Necessary and sufficient conditions for the Woods–Saxon well of radius 8 to bind in two dimensions

In the continuum in two dimensions, H = −∇² − g v(r) (ħ = 1, mass ½), with v(r) = 1/(1 + e^(r − 8)). For angular momenta m = 1, 2, 4, 5, 6, 7 and 15, bound the coupling at which the first bound state appears.

Bounds and their coefficients are rounded outwards (lower bounds down, sufficient couplings up). The table of lower bounds and the errors come from the printed numbers.

With t = ln r and λ = m, a sector binds exactly when some w(t), which stands for the radial function, has ∫(w′² + λ²w²) dt < g∫q w² dt, where q = r²v. Hölder's inequality and the sharp Sobolev inequality on the line then require g^p I(p) ≥ C(2λ)^(2p−1), with I(p) = ∫q^p dt and C = p^p Γ(p)²/((p − 1)^(p−1) Γ(2p)) (Glaser–Martin–Grosse–Thirring). p = 1 is Bargmann's condition.

I(1) = ∫ r/(1 + e^(r − 8)) dr ≈ 33.6446, so g ≥ 0.059444λ
I(5/4) = ∫ r^(3/2)/(1 + e^(r − 8))^(5/4) dr ≈ 70.5701, so g ≥ 0.085598λ^(6/5)
I(3/2) = ∫ r²/(1 + e^(r − 8))^(3/2) dr ≈ 152.856, so g ≥ 0.089329λ^(4/3)
I(2) = ∫ r³/(1 + e^(r − 8))² dr ≈ 760.231, so g ≥ 0.083758λ^(3/2)
I(3) = ∫ r⁵/(1 + e^(r − 8))³ dr ≈ 21254.8, so g ≥ 0.069709λ^(5/3)
I(4) = ∫ r⁷/(1 + e^(r − 8))⁴ dr ≈ 643756, so g ≥ 0.060577λ^(7/4)
I(6) = ∫ r¹¹/(1 + e^(r − 8))⁶ dr ≈ 6.58085×10⁸, so g ≥ 0.050588λ^(11/6)
p → ∞ is Hardy's bound. q peaks at r ≈ 7.07, where dq/dr = 2r/(1 + e^(r − 8)) − r²e^(r − 8)/(1 + e^(r − 8))² vanishes, and q ≤ 35.843 gives g ≥ 0.027899λ².

The resulting lower bounds on g are:
m | p = 1 | 5/4 | 3/2 | 2 | 3 | 4 | 6 | ∞
1 | 0.0594 | 0.0855 | 0.0893 | 0.0837 | 0.0697 | 0.0605 | 0.0505 | 0.0278
2 | 0.118 | 0.196 | 0.225 | 0.2369 | 0.221 | 0.203 | 0.180 | 0.111
4 | 0.237 | 0.451 | 0.567 | 0.670 | 0.7026 | 0.685 | 0.642 | 0.446
5 | 0.297 | 0.590 | 0.763 | 0.936 | 1.019 | 1.012 | 0.967 | 0.697
6 | 0.356 | 0.734 | 0.973 | 1.23 | 1.381 | 1.393 | 1.351 | 1.00
7 | 0.416 | 0.884 | 1.19 | 1.55 | 1.785 | 1.824 | 1.792 | 1.36
15 | 0.891 | 2.20 | 3.30 | 4.86 | 6.35 | 6.92 | 7.247 | 6.27

Any trial w gives a sufficient coupling, the left side's integral over the right's. Calogero's has a kink at r = R, and the Sobolev optimizers are smooth.
m = 1: min(r/R, R/r) with R = 6.4 gives 2/18.901, or 0.1059. √sech(2 ln(r/6)) gives (3π/4)/25.8579, or 0.09113.
m = 2: min(r/R, R/r)² with R = 6.6 gives 4/13.014, or 0.308. sech(2 ln(r/6.3)) gives (16/3)/22.0782, or 0.2416.
m = 4: min(r/R, R/r)⁴ with R = 6.8 gives 8/7.8726, or 1.017. sech²(2 ln(r/6.5)) gives (64/5)/17.9448, or 0.7133.
m = 5: min(r/R, R/r)⁵ with R = 6.9 gives 10/6.5378, or 1.53. sech²(5 ln(r/6.6)/2) gives 16/15.4954, or 1.0326.
m = 6: min(r/R, R/r)⁶ with R = 6.9 gives 12/5.5781, or 2.16. sech³(2 ln(r/6.6)) gives (768/35)/15.5612, or 1.4102.
m = 7: min(r/R, R/r)⁷ with R = 6.8 gives 14/4.8462, or 2.89. sech³(7 ln(r/6.7)/3) gives (128/5)/13.9197, or 1.8392.
m = 15: min(r/R, R/r)¹⁵ with R = 7.2 gives 30/2.3509, or 12.77. sech⁵(3 ln(r/6.9)) gives (5120/77)/9.08650, or 7.318.

A validated node count gives the true thresholds, and relative errors are measured from the middle of its interval. The table has them for the better upper bound and for the best finite p above. Its last columns share out the latter's loss, unless that is negligible, between the two inequalities, in the true state (uncertified).
m | between | upper bound's error | p | its error | Hölder's share | Sobolev's
1 | 0.090811 and 0.090812 | 0.35% | 3/2 | 1.7% | 84% | 16%
2 | 0.24056 and 0.24057 | 0.43% | 2 | 1.5% | 80% | 20%
4 | 0.71027 and 0.71028 | 0.43% | 3 | 1.1% | 74% | 26%
5 | 1.02940 and 1.02941 | 0.31% | 3 | 1.0% | 76% | 24%
6 | 1.40450 and 1.40451 | 0.41% | 4 | 0.82% | 70% | 30%
7 | 1.83553 and 1.83554 | 0.20% | 4 | 0.63% | 75% | 25%
15 | 7.2942 and 7.2943 | 0.33% | 6 | 0.65% | 65% | 35%